A Peierls distortion of the t–J model on a chain with four-rings, hexagons and eight sites per cell at n = 1/2

Spin-½ electrons move on an infinite one-dimensional lattice with sites A, B, C, D, E, F, G and L in each cell, and the operators c are projected so that no site is doubly occupied. Each cell's bonds, with the far end's cell offset in brackets, are of two types:
  α: A–C, A–D, B–C, B–D, E–G, E–L, F–G, F–L
  β: C–L, D–G, G–D(1), L–C(1)
Coordination numbers are 2 for A, B, E and F, and 4 for C, D, G and L.

  H = Σ_bonds [−t T_ij + J(S_i·S_j − (1/4) n_i n_j)],

with T_ij = Σ_σ (c†_iσ c_jσ + h.c.), n_i = n_i↑ + n_i↓ and S_i the spin at i. Here t = 1 and J = 1. There are n = 1/2 electrons per site, or 4 per cell, and e is the ground-state energy per site. A static distortion multiplies t by 1 + u on A–C, B–C, E–L and F–L, and by 1 − u on A–D, B–D, E–G and F–G, at an elastic cost Ku² per site, with |u| ≤ 1. For which K does the minimum of Φ = e(u) + Ku² provably lie at u ≠ 0, and where?

Bounds on e, Φ and |u| are rounded outwards (lower ones down, upper ones up), and the limits on K down. Gaps come from the printed numbers.

Lower bounds come from Anderson's argument. In a symmetry-averaged state equivalent terms have equal means, so one cell of H − μ Σ n_i has the same mean as any cluster operator h with the same total coefficient for each type of term. That mean is at least the lowest level of h over all particle numbers. The equivalent sites are A ~ B ~ E ~ F and C ~ D ~ G ~ L. At u ≠ 0 only the symmetries that keep the distortion count, so some types split. The coefficients are optimized on the sites A0 C0 D0 G0 L0, and then on A0 B0 C0 D0 E0 F0 G0 L0 C1 D1, there with T_ij and S_i·S_j allowed on further pairs, in 7 s a point. Sites are named by position, so B1 is site B of cell 1. Upper bounds are from matrix-product states of bond dimension up to 56. The gap between the two is given relative to the energy 0.852 that the undistorted trial state gains over uncorrelated sites, filled at random. At u = 0 these have energy −0.094.

At u = 0, with sites numbered from 1 as listed, the coefficients on five sites, at μ = −1.06, round to
  h = −8(T_12 + T_13)/2 − 4(T_25 + T_34)/2 + 8(S_1·S_2 + S_1·S_3)/2 + 4(S_2·S_5 + S_3·S_4)/2 − 2(n_1 n_2 + n_1 n_3)/2 − (n_2 n_5 + n_3 n_4)/2 + 4.24 n_1 + 3.22(n_2 + n_3)/2 + 1.02(n_4 + n_5)/2.
With 0, 1, 2, … electrons the lowest levels are about 0.00, −3.51, −5.352, −5.348, −4.49, −0.13. The proved minimum gives e ≥ [−5.3516 − 1.06 × 4]/8 ≥ −1.199.

At u = 0.5, the coefficients on five sites, at μ = −0.92, round to
  h = −6 T_12 − 2 T_13 − 2 T_25 − 2 T_34 + 4 S_1·S_2 + 4 S_1·S_3 + 2 S_2·S_5 + 2 S_3·S_4 − n_1 n_2 − n_1 n_3 − 0.5 n_2 n_5 − 0.5 n_3 n_4 + 3.68 n_1 + 1.16 n_2 + 0.68 n_5 + 1.6 n_3 + 0.24 n_4.
The levels are about 0.00, −4.48, −6.454, −6.457, −5.78, −1.25. The proved minimum gives e ≥ [−6.4571 − 0.92 × 4]/8 ≥ −1.268. A separate certificate, not shown, has less rounded coefficients, and its own minimum over all particle numbers gives −1.267.

The table's other lower bounds, including all those on 10 sites, come from separate certificates that are not shown. Unless stated otherwise, what follows uses the better lower bound in each row.
u | lower bound, 5 sites | lower bound, 10 sites | upper bound | gap
0 | −1.199 | −0.970 | −0.946 | 2.8%
0.1 | −1.202 | −0.971 | – | –
0.2 | −1.210 | −0.974 | −0.948 | 3.1%
0.3 | −1.224 | −0.980 | −0.951 | 3.4%
0.4 | −1.243 | −0.988 | −0.955 | 3.9%
0.5 | −1.267 | −1.001 | −0.962 | 4.6%
0.6 | −1.297 | −1.019 | −0.971 | 5.6%
0.8 | −1.368 | −1.069 | −1.015 | 6.3%
1 | −1.456 | −1.131 | – | –

The lattice distorts if some trial state has Φ below the lower bound at u = 0:
  u = 0.2: −0.948 is too high
  u = 0.3: −0.951 is too high
  u = 0.4: −0.955 is too high
  u = 0.5: −0.962 is too high
  u = 0.6: (−0.970 + 0.971)/0.6² proves it for K < 0.002
  u = 0.8: (−0.970 + 1.015)/0.8² proves it for K < 0.070
So u ≠ 0 for every K < 0.070. The bound from five sites would prove nothing. If the trial energy at u = 0 were exact, the limit would be 0.107.

A symmetry reverses u, and e is concave in u since H is linear in it. So between grid points e lies above the chords of the lower bounds. At K = 0.056 the best trial state has Φ ≤ −1.015 + 0.056 × 0.8² ≤ −0.979.
range of u | slope of the chord | Φ is at least | verdict
0 to 0.1 | −0.01 | −0.971 | excluded
0.1 to 0.2 | −0.03 | −0.972 | excluded
0.2 to 0.3 | −0.06 | −0.975 | excluded
0.3 to 0.4 | −0.08 | −0.980 | possible
0.4 to 0.5 | −0.13 | −0.987 | possible
0.5 to 0.6 | −0.18 | −0.999 | possible
0.6 to 0.8 | −0.25 | −1.034 | possible
0.8 to 1 | −0.31 | −1.075 | possible
Solving for the crossings, and rounding outwards, leaves 0.39 ≤ |u| ≤ 1.

At K = 0.039, u = 0.8 gives Φ ≤ −0.990, which leaves 0.48 ≤ |u| ≤ 1. At K = 0.1, u = 0.8 gives Φ ≤ −0.951, which leaves every u. At K = 0.4, u = 0 gives Φ ≤ −0.946, which leaves |u| ≤ 0.29.